Confining the equilibrium size of ¹A₁g in two electrons on five charges 3/4 (centred square)

Two electrons move in the continuum around fixed point charges: X(2), X(3), X(4) and X(5) go round a square, at a distance R from X(1) at its centre. In atomic units Ĥ = h₁ + h₂ + 1/r₁₂ + C/R, with h = −∇²/2 − (3/4)/r_X(1) − (3/4)/r_X(2) − (3/4)/r_X(3) − (3/4)/r_X(4) − (3/4)/r_X(5). Here C/R is the centres' exact repulsion, so C is 4·(9/16)/1 + 4·(9/16)/1.414 + 2·(9/16)/2 ≈ 4.40. The point group is D4h, with X(1) at (0, 0, 0)R and X(2) at (1.00, 0, 0)R and the others placed by symmetry. E(R) is the lowest level in ¹A₁g (totally symmetric). Where is its minimum, with the shape held fixed?

Bounds are rounded outwards (lower ones down, upper ones up), C is rounded down in the bound for small R, and each chord's constant term comes from its rounded slope. Gaps and percentages come from the printed numbers, and the gaps are rounded up.

At each size, h is replaced by certified lower bounds on its levels, and 1/r₁₂ by the smaller (Q r₁₂ Q)⁻¹ on a set Q of orbital pairs. That is Bazley's lower bound on E, and it also gives a ρ below the next level. A normalized ψ of K correlated Gaussians gives the upper bound λ, with residual r = (Ĥ − λ)ψ. For a shift c that makes Ĥ + c positive, (Ĥ − E)(Ĥ − ρ)/(Ĥ + c) ≥ 0. This weighted form of Temple's inequality puts E within the gap μ(ρ + c)/(ρ − λ) of λ, for a certified μ ≥ ⟨r|(Ĥ + c)⁻¹|r⟩, rounded up far enough to cover the rounding of λ. An uncertified scan with a small basis locates the well and guides the choice of sizes. At R = 2.25, where ρ = −0.179 and c = 2.463:

K | λ | weighted gap
8 | −0.7184 | 0.00635·2.284/0.5394 ≤ 0.0269
16 | −0.72076 | 0.00134·2.284/0.54176 ≤ 0.00565
32 | −0.721219 | 0.000206·2.284/0.542219 ≤ 0.000868
64 | −0.7212903 | 2.09×10⁻⁵·2.284/0.5422903 ≤ 0.0000881
128 | −0.72129738 | 1.99×10⁻⁶·2.284/0.54229738 ≤ 0.00000839

The well's lowest upper bound is U = −0.72129738, at R = 2.25. Other sizes, each with its own c, can do with fewer Gaussians where they lie well above that:

R | Bazley | ρ | K | λ | weighted gap | best lower bound L | seconds
1.2 | −0.5038 | 0.614 | 8 | −0.4754 | 0.00624·3.645/1.0894 ≤ 0.0209 | −0.4963 | 7.8
1.97 | −0.7276 | −0.090 | 32 | −0.713826 | 0.000181·2.575/0.623826 ≤ 0.000748 | −0.714574 | 14
2.19 | −0.7328 | −0.168 | 128 | −0.72101534 | 1.96×10⁻⁶·2.322/0.55301534 ≤ 0.00000823 | −0.72102357 | 94
2.235 | −0.7326 | −0.184 | 128 | −0.72128029 | 2.16×10⁻⁶·2.286/0.53728029 ≤ 0.00000920 | −0.72128949 | 81
2.25 | −0.7326 | −0.179 | 128 | −0.72129738 | 1.99×10⁻⁶·2.284/0.54229738 ≤ 0.00000839 | −0.72130577 | 75
2.265 | −0.7326 | −0.185 | 128 | −0.72128077 | 2.25×10⁻⁶·2.271/0.53628077 ≤ 0.00000953 | −0.72129030 | 82
2.31 | −0.7319 | −0.201 | 128 | −0.72104147 | 2.17×10⁻⁶·2.003/0.52004147 ≤ 0.00000836 | −0.72104983 | 81
2.55 | −0.7255 | −0.263 | 64 | −0.7159350 | 2.36×10⁻⁵·1.901/0.4529350 ≤ 0.0000991 | −0.7160341 | 22
3.8 | −0.6595 | −0.400 | 16 | −0.6527 | 0.00201·1.712/0.2527 ≤ 0.0137 | −0.6595 | 6.5
8 | −0.5459 | −0.500 | 8 | −0.5390 | 0.00548·2/0.0390 ≤ 0.2811 | −0.5459 | 5.5
17 | −0.5503 | −0.549 | 32 | −0.519 | no bound | −0.5503 | 16
35 | −0.5565 | −0.549 | 8 | −0.541 | no bound | −0.5565 | 13
75 | −0.5598 | −0.557 | 8 | −0.5524 | no bound | −0.5598 | 10

Scaling lengths by R turns R²Ĥ into a kinetic energy plus R times a fixed potential, so R²E is concave and lies above its chords. Between sizes a and b, R²(E − U) is therefore at least its own chord less |U|(R − a)(b − R). Give each size with L > U the reach w = R√((L − U)/|U|), rounded down. By Cauchy–Schwarz, E stays above U between two sizes whose reaches add up to more than the step between them:

R | L − U | w | w + next w, against the step
1.2 | 0.22499738 | 0.67 | 0.86 > 0.77
1.97 | 0.00672338 | 0.19 | 0.2326 > 0.22
2.19 | 0.00027381 | 0.0426 | 0.04999 > 0.045
2.235 | 0.00000789 | 0.00739 | —
2.25 | −0.00000839 | no reach | —
2.265 | 0.00000708 | 0.00709 | 0.04979 > 0.045
2.31 | 0.00024755 | 0.0427 | 0.2597 > 0.24
2.55 | 0.00526328 | 0.217 | 1.327 > 1.25
3.8 | 0.06179738 | 1.11 | 5.05 > 4.2
8 | 0.17539738 | 3.94 | 12.21 > 9
17 | 0.17099738 | 8.27 | 24.97 > 18
35 | 0.16479738 | 16.7 | 52.1 > 40
75 | 0.16149738 | 35.4 | —

For small R, uniting the centres and dropping the electrons' repulsion (1s², charge 15/4) gives E ≥ −14.0625 + 4.4034/R, which is at least 0.61 up to R = 0.3. Its reach there is 0.407, and 1.077 > 0.9 joins it to R = 1.2. For large R, the lowest level of h is above −0.3214 at R = 75 and never falls on stretching (Lieb and Simon), so from there on E ≥ −0.6428 > U. Over all R, then, E is lowest between R = 2.235 and 2.265 (±0.67%). The chords there, rounded down to R²E ≥ 3.63946474 − 3.24047787R and 3.66404984 − 3.25140458R, keep E above −0.7213078 and −0.7213079, so that minimum is in [−0.7213079, −0.72129738]. E is at least −0.5459 at R = 8 and down to −0.5524 or less at 75, so a barrier separates the well from the latter size. Scaling a trial function of kinetic energy T from its own size a gives E(R) ≤ T(a/R)² + (λ − T)(a/R). That is weakest between R = 8 and 17, where T = 0.5249 and 0.5618, and keeps E below −0.454 all the way. So the barrier is between 0.17539738 and 0.2673079 high. The minimum is between 0.15879738 and 0.1588079 below separated centres with one 1s electron on a charge 3/4 and one 1s electron on another charge 3/4 (−9/32 − 9/32 = −0.5625), a depth known to ±0.0033%. Other ways of breaking up, or of changing shape, may lie lower. Bazley's bounds alone first exceed U at R = 1.2 and 3.8, going outwards.